Ground-state phase diagram of the lattice gas on the simple cubic lattice

The infinite simple cubic lattice consists of the integer points (x, y, z), with metric R² = x² + y² + z². Each site has an occupation n = 0 or 1, and H = Σ V nᵢnⱼ + Σ Y nᵢnⱼnₖnₗ − Σ μ nᵢ, counting each pair once, with couplings labelled by symmetry class. Y acts on every image of the square (0,0,0), (1,0,0), (0,1,0), (1,1,0) (3 per site).

class | R² | example | pairs per site
1 | 1 | (0,0,0) to (1,0,0) | 3
2 | 2 | (0,0,0) to (1,1,0) | 6

Bound the ground-state energy per site, E₀, for all real V₁, V₂, Y and μ.

With spatial averages θ = ⟨n⟩, P = ⟨nᵢnⱼ⟩ and U = ⟨nᵢnⱼnₖnₗ⟩, the energy per site is E = −μθ + 3V₁P₁ + 6V₂P₂ + 3YU. An inequality that holds in every state of a small cluster can be averaged over all the cluster's symmetry images. That makes it a linear constraint on these moments in any configuration, periodic or not. Below, a, b, c, … are the values on a cluster's sites, in order, and brackets give the classes of their pairs.

On the square a (0,0,0), b (1,0,0), c (0,1,0), d (1,1,0) [ad, bc in class 2; abcd in U], ⟨bc(1−d) + abd(1−c) + ad(1−b) + bcd(1−a)⟩ = 2P₂ − 2U, so L₁ = P₂ − U ≥ 0.
On the square a (0,0,0), b (1,0,0), c (0,1,0), d (1,1,0), add these lines, whose means follow the arrows:
  ab + ac + bd + cd → 4P₁
  −4abcd → −4U
Over 2⁴ states the least sum is 0, so L₂ = P₁ − U ≥ 0.
On the sites of L₂, add:
  2(a + b + c + d) → 8θ
  −(ab + ac + bd + cd) → −4P₁
  −4(ad + bc) → −8P₂
  4abcd → 4U
Over 2⁴ states the least sum is 0, so L₃ = 2θ − P₁ − 2P₂ + U ≥ 0.
On the sites of L₂, add:
  a + b + c + d → 4θ
  −2(ab + ac + bd + cd) → −8P₁
  ad + bc → 2P₂
  2abcd → 2U
Over 2⁴ states the least sum is 0, so L₄ = 2θ − 4P₁ + P₂ + U ≥ 0.
On the regular tetrahedron a (0,0,0), b (1,1,0), c (1,0,1), d (0,1,1) [all pairs in class 2], the integer N = a+b+c+d has ⟨N⟩ = 4θ and ⟨N²⟩ = 4θ + 12P₂, so (N−1)(N−2) ≥ 0 gives L₅ = 1 − 4θ + 6P₂ ≥ 0.
On the sites of L₂, add:
  −(a + b + c + d) → −4θ
  ab + ac + bd + cd → 4P₁
  ad + bc → 2P₂
  −3abcd → −3U
Over 2⁴ states the least sum is −1, so L₆ = 1 − 4θ + 4P₁ + 2P₂ − 3U ≥ 0.
On the sites of L₅, N = a+b+c+d has ⟨N⟩ = 4θ and ⟨N²⟩ = 4θ + 12P₂, so (N−2)(N−3) ≥ 0 gives L₇ = 3 − 8θ + 6P₂ ≥ 0.
On the square a (0,0,0), b (1,0,0), c (0,1,0), d (1,1,0) [ab, ac, bd, cd in class 1; ad, bc in 2; abcd in U], L₈ = ⟨a(1−b)(1−c)(1−d) + (1−a)(1−c)(1−d) + (1−a)(1−b)(1−d) + (1−a)(1−b)(1−c)⟩ = 3 − 8θ + 4P₁ + 2P₂ − U ≥ 0.
On a (0,0,0), b (1,0,0), c (0,1,0), d (1,1,0), e (0,0,1), f (1,0,1), g (0,1,1), add:
  −(a + b + c + e) → −4θ
  ab + ac + ae → 3P₁
  bc + be + ce → 3P₂
  −(abcd + abef + aceg) → −3U
Over 2⁷ states the least sum is −1, so L₉ = 1 − 4θ + 3P₁ + 3P₂ − 3U ≥ 0.
On the cube a (0,0,0), b (1,0,0), c (0,1,0), d (1,1,0), e (0,0,1), f (1,0,1), g (0,1,1), k (1,1,1), add:
  −9(a + b + c + d + e + f + g + k) → −72θ
  2(ab + ac + ae + bd + bf + cd + cg + dk + ef + eg + fk + gk) → 24P₁
  4(ad + af + ag + bc + be + bk + ce + ck + df + dg + ek + fg) → 48P₂
  −4(abcd + abef + aceg + bdfk + cdgk + efgk) → −24U
Over 2⁸ states the least sum is −24, so L₁₀ = 1 − 3θ + P₁ + 2P₂ − U ≥ 0.
On the sites of L₁₀, add:
  a + b + c + d + e + f + g + k → 8θ
  −2(ab + ac + ae + bd + bf + cd + cg + dk + ef + eg + fk + gk) → −24P₁
  ad + af + ag + bc + be + bk + ce + ck + df + dg + ek + fg → 12P₂
  2(abcd + abef + aceg + bdfk + cdgk + efgk) → 12U
Over 2⁸ states the least sum is 0, so L₁₁ = 2θ − 6P₁ + 3P₂ + 3U ≥ 0.

These, with the obvious U ≥ 0, enclose a polytope with 10 vertices. As E is linear, its least value at a vertex bounds E₀ from below.

vertex | k with Lₖ = 0 | θ | P₁ | P₂ | U | E
I | 1, 2, 3, 4, 6, 8, 9, 10 | 1 | 1 | 1 | 1 | 3V₁ + 6V₂ + 3Y − μ
II | 1, 2, 3, 4, 11 | 0 | 0 | 0 | 0 | 0
III | 1, 4, 5, 7, 9, 10, 11 | 1/2 | 1/3 | 1/6 | 1/6 | (2V₁ + 2V₂ + Y − μ)/2
IV | 5, 6, 7, 8, 9, 10 | 1/2 | 1/6 | 1/6 | 0 | (V₁ + 2V₂ − μ)/2
V | 2, 3, 6, 8 | 1/2 | 0 | 1/2 | 0 | (6V₂ − μ)/2
VI | 4, 7, 8, 10 | 3/4 | 7/12 | 1/2 | 1/3 | (7V₁ + 12V₂ + 4Y − 3μ)/4
VII | 3, 4, 7, 8, 11 | 3/4 | 1/2 | 1/2 | 0 | (6V₁ + 12V₂ − 3μ)/4
VIII | 1, 5, 11 | 1/4 | 1/12 | 0 | 0 | (V₁ − μ)/4
IX | 1, 2, 5, 6, 9 | 1/4 | 0 | 0 | 0 | −μ/4
X | 5, 7, 11 | 1/2 | 1/4 | 1/6 | 0 | (3V₁ + 4V₂ − 2μ)/4

Periodic structures realize these:
I: the full lattice.
II: the empty lattice.
III: particles only where z ≡ 0 mod 2 (2-site cell, space group P4/mmm).
IV: particles only where y + z ≡ 0 mod 2 (2-site cell, space group P4/mmm).
V: particles only where x + y + z ≡ 0 mod 2 (2-site cell, rock-salt order).
VI: vacancies only at (0,0,0), with periods (1,0,0), (0,2,0), (0,0,2) (4-site cell, space group P4/mmm).
VII: vacancies only at (0,0,0), with periods (1,1,1), (1,−1,1), (−1,1,1) (4-site cell, space group Im-3m).
VIII: particles only at (0,0,0), with periods (1,0,0), (0,2,0), (0,0,2) (4-site cell, space group P4/mmm).
IX: particles only at (0,0,0), with periods (1,1,1), (1,−1,1), (−1,1,1) (4-site cell, space group Im-3m).
X: particles only at (0,0,0), (1,0,0), (0,1,0), (0,1,1), with periods (2,0,0), (0,2,0), (0,0,2) (8-site cell, space group P4₂/mmc).

As all 10 are realized, the bound is always exact. A realized vertex is a ground state wherever no adjacent vertex (in brackets) is lower, for example:
VIII: μ ≥ V₁ (II), 3V₁ + 4V₂ + 2Y ≥ μ (III), V₁ ≤ 0 (IX), 2V₁ + 4V₂ ≥ μ (X).
IX: 4V₁ + 8V₂ + 4Y ≥ μ (I), μ ≥ 0 (II), 4V₁ + 4V₂ + 2Y ≥ μ (III), 2V₁ + 4V₂ ≥ μ (IV), 12V₂ ≥ μ (V), V₁ ≥ 0 (VIII).
X: V₁ + 2Y ≥ 0 (III), V₁ ≤ 0 (IV), 3V₁ + 8V₂ ≥ μ (VII), μ ≥ 2V₁ + 4V₂ (VIII).

The last table starts from the box in which each moment has its own range, and admits the Lₖ by cluster size. It counts the region's vertices and those that a structure realizes. The searches whose results were kept took 0.5 s, with candidate clusters and inequalities already listed.

inequalities | vertices | realized | relative volume
none | 16 | 2 | 207
up to 4 sites | 11 | 7 | 1.03
up to 7 sites | 10 | 7 | 1.02
up to 8 sites | 10 | 10 | 1.00